A random-field ferromagnet on the honeycomb lattice, repeating every 24 sites

The infinite honeycomb lattice consists of the integer points (x, y) with x − y not divisible by 3, with metric R² = x² + xy + y². Spins σ = ±1 have H = −Σ J σσ′ − Σ η σ, with bonds on the pairs at R² = 1. The couplings have periods (4,4) and (−3,6). A cell's sites are a (1,0), b (0,1), c (2,1), d (0,2), e (1,2), f (3,2), g (−1,3), h (1,3), i (2,3), j (4,3), k (−1,4), l (0,4), m (2,4), n (3,4), o (−2,5), p (0,5), q (1,5), r (3,5), s (−1,6), t (1,6), u (2,6), v (0,7), w (2,7), x (1,8). Two letters name a bond, which may cross into the next cell. Unless listed, J = 1 and η = 0.

Sample 1: η = 1 on c, d, n, r; η = −2 on w; η = 2 on b, e, s, x; η = −3 on k; η = 3 on m.
Sample 2: η = −1 on i, n, u, x; η = 1 on f, h; η = −2 on e, l, m, r, t; η = 2 on b; η = −3 on p, q; η = 3 on a, c, d, g, v.
Sample 3: η = −1 on e, v; η = 1 on d, r, u; η = 2 on b, g; η = −3 on h, m, w; η = 3 on a, i, j, k.
Sample 4: η = −1 on o, t; η = 1 on r, w; η = −2 on a, v; η = −3 on d, h; η = 3 on b, q.

Bound each sample's ground-state energy per cell, E₀, over all configurations of the infinite lattice.

Per cell, E = −S + 2W, where S is the sum of the strengths |J| and |η|, and W is that sum over the broken (positive) terms. A path of bonds between opposite fields, written [a…b], must break a bond or an end's field. If such paths are weighted so that those through each term add to at most its strength, their total weight is at most W. Those tried here repeat no letter and have at most 6 terms.

Sample 1 has S = 56. Its shortest candidate has 3 terms ([wx]), and the best weights give W ≥ 1. Breaking wx in every cell would pay for it, but gives [dgk] no break. Allowing up to 4, 5 terms (4, 18 candidates) gives 3, 5.
The certificate puts weight 1 on [wx], [dgk], [ruw], [baok], [ehlk]. So E₀ ≥ −56 + 2·5 = −46.
Setting σ = +1 on the whole cell breaks k, w (a single letter is a field), so W = 5 and E₀ = −46. The shortest paths proved 20% of W.

Sample 2 has S = 75. Its shortest candidates have 3 terms ([br], [ce], [de], [eh], [fi], [fx], [hi], [hl], [tv]), and the best weights give W ≥ 6. Breaking br, ce, de, tv, f, h in every cell would pay for these, but gives [asp] no break. Allowing up to 4, 5 terms (30, 79 candidates) gives 10, 11.
The certificate puts weight 1 on [br], [ce], [de], [fx], [hl], [tv], [csp], [gkl], [gwu], [ifv], [aojn]. So E₀ ≥ −75 + 2·11 = −53.
Setting σ = +1 only on a, b, c, d, g, k, o, s, v breaks br, ce, de, fv, gw, jo, kl, ps, tv, f, h, so W = 11 and E₀ = −53. The shortest paths proved 55% of W.

Sample 3 has S = 66. Its shortest candidates have 3 terms ([de], [gw], [hi], [im], [uw]), and the best weights give W ≥ 5. Breaking de, gw, hi, im, uw in every cell would pay for these, but gives [hlk] no break. Allowing up to 4, 5 terms (18, 36 candidates) gives 9, 11.
The certificate puts weight 1 on [gw], [hi], [im], [deh], [hlk], [ifv], [jxw], [jnm], [ruw], [asce], [mqtu]. So E₀ ≥ −66 + 2·11 = −44.
Setting σ = +1 on the whole cell breaks e, h, m, v, w, so W = 11 and E₀ = −44. The shortest paths proved 45% of W. A ground state can break terms with spare strength only at zero density, and here these are ab, ao, bd, br, cv, dg, fx, gk, jo, ko, lp, nr, pq, ps, tv, a, b, g, j, k.

Sample 4 has S = 56. Its shortest candidates have 3 terms ([ab], [bd], [qt]), and the best weights give W ≥ 3. Breaking ab, bd, qt in every cell would pay for these, but gives [dgw] no break. Allowing up to 4, 5 terms (10, 22 candidates) gives 5, 8.
The certificate puts weight 1 on [ab], [bd], [dgw], [qtv], [aspq], [brut], [himq], [ojnr]. So E₀ ≥ −56 + 2·8 = −40.
Setting σ = −1 on the whole cell breaks b, q, r, w, so W = 8 and E₀ = −40. The shortest paths proved 38% of W. Strength is spare on ao, ce, cs, cv, de, eh, fi, fv, fx, gk, hl, jx, kl, ko, lp, mn, uw, wx, d, h, v.

All this took 0.1 s, with the cell's paths already listed.